The Jordan–Wigner solution of the XY model in a field on an open chain of four sites

Each site has a spin ½ with Pauli matrices X, Y, Z, and a string is a product of these. Enclose the lowest eigenvalue E₀ of
  (a) H = −3X₁X₂ − X₂X₃ − 3X₃X₄ + 2Y₁Y₂ − Y₂Y₃ + 2Y₃Y₄ − Z₁ − Z₂ − Z₃ − Z₄
  (b) H = −X₁X₂ − X₂X₃ − X₃X₄ + Y₁Y₂ + Y₂Y₃ + Y₃Y₄ − 2Z₁ − 2Z₂ − 2Z₃ − 2Z₄
  (c) H = −X₁X₂ − X₂X₃ − X₃X₄ + 2Y₁Y₂ + 2Y₂Y₃ + 2Y₃Y₄ − 3Z₁ − 3Z₂ − 3Z₃ − 3Z₄
  (d) H = −X₁X₂ − X₂X₃ − X₃X₄ − Y₁Y₂ − Y₂Y₃ − Y₃Y₄ − 3Z₁ − 3Z₂ − 3Z₃ − 3Z₄

Bounds, including intermediate ones, are rounded outwards (lower ones down, upper ones up). Percentages come from the rounded numbers as printed.

(a) Let aⱼ = Z₁⋯Zⱼ₋₁Xⱼ and bⱼ = Z₁⋯Zⱼ₋₁Yⱼ, which all anticommute and square to 1. Then X₁X₂ = ia₂b₁, X₂X₃ = ia₃b₂, X₃X₄ = ia₄b₃, Y₁Y₂ = ia₁b₂, Y₂Y₃ = ia₂b₃, Y₃Y₄ = ia₃b₄, Z₁ = −ia₁b₁, Z₂ = −ia₂b₂, Z₃ = −ia₃b₃, Z₄ = −ia₄b₄. So H = Σ Mⱼₖ iaⱼbₖ. Rotating the a's and the b's separately makes M diagonal, so the levels are Σ ±ε over its singular values ε.

Here M = [[1, 2, 0, 0], [−3, 1, −1, 0], [0, −1, 1, 2], [0, 0, −3, 1]] and MMᵀ = [[5, −1, −2, 0], [−1, 11, −2, 3], [−2, −2, 6, −1], [0, 3, −1, 10]], with characteristic polynomial x⁴ − 32x³ + 352x² − 1569x + 2304. Its roots x = ε² give
  1.7 < ε < 1.71, where it goes from about 6.9 to −1.1
  2.7 < ε < 2.71, where it goes from about −0.45 to 0.063
  2.75 < ε < 2.76, where it goes from about 0.35 to −0.039
  3.75 < ε < 3.76, where it goes from about −33 to 3.1
The lowest level is at least −1.71 − 2.71 − 2.76 − 3.76 = −10.94 and at most −10.900.

So −10.940 ≤ E₀ ≤ −10.900, and the gap 2ε to the next level is at least 3.4. The term-by-term bound, −16, is 46% deeper than this lower bound.

(b) Here M = [[2, 1, 0, 0], [−1, 2, 1, 0], [0, −1, 2, 1], [0, 0, −1, 2]] and MMᵀ = [[5, 0, −1, 0], [0, 6, 0, −1], [−1, 0, 6, 0], [0, −1, 0, 5]], with characteristic polynomial x⁴ − 22x³ + 179x² − 638x + 841 = (x² − 11x + 29)². Its roots x = ε² give
  ε² = 11/2 − √5/2, so 2.093 < ε < 2.094, twice
  ε² = 11/2 + √5/2, so 2.572 < ε < 2.573, twice
The lowest level is at least −2.094 − 2.094 − 2.573 − 2.573 = −9.334 and at most −9.330.

So −9.334 ≤ E₀ ≤ −9.330, and the gap 2ε to the next level is at least 4.186. The term-by-term bound, −14, is 50% deeper than this lower bound.

(c) Here M = [[3, 2, 0, 0], [−1, 3, 2, 0], [0, −1, 3, 2], [0, 0, −1, 3]] and MMᵀ = [[13, 3, −2, 0], [3, 14, 3, −2], [−2, 3, 14, 3], [0, −2, 3, 10]], with characteristic polynomial x⁴ − 51x³ + 935x² − 7206x + 19321. Its roots x = ε² give
  2.45 < ε < 2.46, where it goes from about 23 to −6.9
  3.36 < ε < 3.37, where it goes from about −1.3 to 9.4
  4.05 < ε < 4.06, where it goes from about 1.4 to −1.9
  4.15 < ε < 4.16, where it goes from about −0.22 to 4.7
The lowest level is at least −2.46 − 3.37 − 4.06 − 4.16 = −14.05 and at most −14.010.

So −14.050 ≤ E₀ ≤ −14.010, and the gap 2ε to the next level is at least 4.9. The term-by-term bound, −21, is 49% deeper than this lower bound.

(d) Here M = [[3, −1, 0, 0], [−1, 3, −1, 0], [0, −1, 3, −1], [0, 0, −1, 3]] and MMᵀ = [[10, −6, 1, 0], [−6, 11, −6, 1], [1, −6, 11, −6], [0, 1, −6, 10]], with characteristic polynomial x⁴ − 42x³ + 551x² − 2490x + 3025 = (x² − 15x + 25)(x² − 27x + 121). Its roots x = ε² give
  ε² = 15/2 − 5√5/2, so 1.381 < ε < 1.382
  ε² = 15/2 + 5√5/2, so 3.618 < ε < 3.619
  ε² = 27/2 − 7√5/2, so 2.381 < ε < 2.382
  ε² = 27/2 + 7√5/2, so 4.618 < ε < 4.619
The lowest level is at least −1.382 − 2.382 − 3.619 − 4.619 = −12.002 and at most −11.998.

So −12.002 ≤ E₀ ≤ −11.998, and the gap 2ε to the next level is at least 2.762. The term-by-term bound, −18, is 50% deeper than this lower bound.